The hyperfine ground state of a vacancy with 12 nuclei

A spin 1, S₁, has H = Σ A S₁·I (model values, MHz) with 3 × ¹⁴N (I = 1, A = 6), 3 × ¹⁴N (I = 1, A = 1), 3 × ¹¹B (I = 3/2, A = −5) and 3 × ¹⁴N (I = 1, A = −30). Bound the lowest energy E₀.

Bounds are rounded outwards (lower ones down, upper ones up), term by term in the sums for δ. Errors come from the printed bounds.

E₀ is at least the sum of the minima of H's parts, and for spins a ≤ b a dot product lies between −a(b+1) and ab. Nucleus by nucleus, E₀ ≥ −3×6×1×(1 + 1) − 3×1×1×(1 + 1) − 3×5×1×(3/2) − 3×30×1×1 = −154.5.

Call the groups' total spins S₂ to S₅. A star of bonds has no sign problem, so by Perron–Frobenius the ground state has each at its largest size, K = 3×1 = 3 for S₂, 3×1 = 3 for S₃, 3×3/2 = 9/2 for S₄ and 3×1 = 3 for S₅. Lieb–Mattis gives its total spin, S = |3 + 3 − 9/2 − 3 − 1| = 5/2. The collinear state gives E₀ ≤ −1×(6×3 + 1×3 + 5×9/2 + 30×3) = −133.5, and group by group E₀ ≥ −6×1×(3 + 1) − 1×1×(3 + 1) − 5×1×(9/2) − 30×1×3 = −140.5.

Slice the couplings into nested layers, each with one coupling to a sum of spins S(…):
  5 S₁·S₂ ≥ −5×1×(3 + 1) = −20
  S₁·S(2,3) ≥ −1×1×(6 + 1) = −7
  −5 S₁·S₄ ≥ −5×1×(9/2) = −22.5
  −30 S₁·S₅ ≥ −30×1×3 = −90
So E₀ ≥ −139.5.

The negative couplings give at least −112.5, and the positive ones can be treated better. Split S₁ into 2 spins 1/2, and minimize each alone. For spin 1/2 and A > 0 the ground state has every group up and the central spin down, mixed with single flip-flops. Its energy is −ΣAK/2 − δ, where the secular equation reads δ = Σ A²K/(2ΣAK + 2δ − A). Here 2ΣAK = 42 and A²K = 6²×3 = 108, 1²×3 = 3. The right side falls with δ, so upper and lower bounds alternate, starting from half the largest A:
  δ ≤ 3 gives δ ≥ 108/42 + 3/47 ≥ 2.571 + 0.063 = 2.634
  δ ≥ 2.634 gives δ ≤ 108/41.268 + 3/46.268 ≤ 2.618 + 0.065 = 2.683
  δ ≤ 2.683 gives δ ≥ 108/41.366 + 3/46.366 ≥ 2.6108 + 0.0647 = 2.6755
  δ ≥ 2.6755 gives δ ≤ 108/41.351 + 3/46.351 ≤ 2.6118 + 0.0648 = 2.6766
So E₀ ≥ −112.5 − 2×(42/4 + 2.6766) = −138.8532.

From above, couple spins of sizes a and b to c (a ⊗ b → c), step by step. In a coupled state Sᵢ acts as gᵢS(X) (projection theorem), with g = 1 at first. Joining X to Y adds the energy G times the product S(X)·S(Y), where G = Σ A gᵢgⱼ over the bonds between them:
  Align S(1,4,5) to 17/2: g = 2/17 for spin 1, 6/17 for spin 3 and 9/17 for spin 9/2, inner bonds −5×4.5 − 30×3 = −112.5.
  Align S(2,3) to 6: g = 1/2.
  S(1,4,5) with S(2,3), 17/2 ⊗ 6 → 5/2: product (8.75 − 80.75 − 42)/2 = −57, G = 6×(2/17)×(1/2) + 1×(2/17)×(1/2) = 7/17, energy −399/17.
So E₀ ≤ −112.5 − 399/17 = −4623/34, with S = 5/2.

Diagonalizing 757 states certifies −136.594 ≤ E₀ ≤ −136.593 MHz. Measured from the upper end, and relative to the 3.093 that it gains below the collinear state, the errors are 579% for nuclei, 126% for groups, 94% for layers, 73% for δ and 20% for the coupled state. At total Sᶻ = 5/2, ⟨Sᶻ⟩ ≈ 0.753 for S₁, −2.112 for S₂, −2.141 for S₃, 3.691 for S₄ and 2.309 for S₅.